A Delsarte–Yudin test of the axes through the 2-element subsets of 5 objects as a ground state of −ln r on ℝP³

N = 10 undirected axes in ℝ⁴ act as classical particles. Two at an angle θ have the distance r = sin θ. (As unit quaternions they are orientations of a rigid body, and θ is half the rotation angle.) The energy E sums −ln r over all 45 pairs, and E₀ is its minimum. The candidate is the axes through the vectors in ℝ⁵ with 2 entries 3 and 3 entries −2, normalized, in the hyperplane of zero sum.

Bounds are rounded outwards (lower ones down, upper ones up). Unlike other decimals, differences from a bound (also as percentages) use its printed value.

Each has squared length 30. Moving j of the positive entries, in C(2, j) C(3, j) ways, lowers the dot product by 25j, so the inner product of the unit vectors is 1 − (5/6)j. For axes these inner products are squared.

With t = cos²θ, a pair has f(t) = −½ ln(1 − t). The zonal polynomials of ℝP³ are P₁ = (4t − 1)/3, P₂ = (16t² − 12t + 1)/5, P₃ = (64t³ − 80t² + 24t − 1)/7, … Decimals are calculated from unrounded values, and then rounded.
t | partners n | f | P₁ | P₂ | P₃
1/36 | 6 | 0.014085 | −8/27 | 11/81 | −41/729
4/9 | 3 | 0.29389 | 7/27 | −19/81 | −377/5103
So E/N = ½ Σ n f = 0.4831. The candidate's structure factors S_k = 1 + Σ n P_k are S₁ = 0, S₂ = 10/9, S₃ = 250/567, so it's a 1-design. Any configuration's S_k are sums of squares, and for h = Σ c_k P_k,
2E/N = 10c₀ − h(1) + Σ n (f − h) + Σ_(k≥1) c_k S_k.
A bound needs h ≤ f and c₁, c₂, … ≥ 0.

Interpolating f at its own 1/36, 1/36, 4/9, 4/9 gives Newton coefficients 0.014085, 0.51429, 0.37741, 0.41016, and h = 0.17948 + 0.64779 P₁ + 0.21407 P₂ + 0.044861 P₃. It proves E₀/N ≥ 0.3542, and misses the candidate by (c₂S₂ + c₃S₃)/2 ≈ 0.129.

With S₁ = 0 the 9 partners have the mean t = 1/6, so Jensen's inequality suggests a tangent there. At t = 1/6, f = 0.091161 and f′ = 0.6, so the tangent is h = 0.14116 + 0.45 P₁. The slack f − h = (t − 1/6)² f⁽²⁾(ξ)/2 is nonnegative, like every derivative of f. Hence E₀/N ≥ (10c₀ − h(1))/2 ≈ (10 × 0.14116 − 0.59116)/2, and
0.4102 ≤ E₀/N ≤ 0.4831.

These bounds differ by 0.0729, which is 19% of the 0.386 saved over random positions. Of the slack, 25.8% comes from t = 1/36 and 74.2% from t = 4/9. The candidate is not a ground state: numerical descent reaches a verified E/N ≤ 0.4135, which is below the candidate's E/N by 0.0696, or 95% of the gap. So 0.4102 ≤ E₀/N ≤ 0.4135.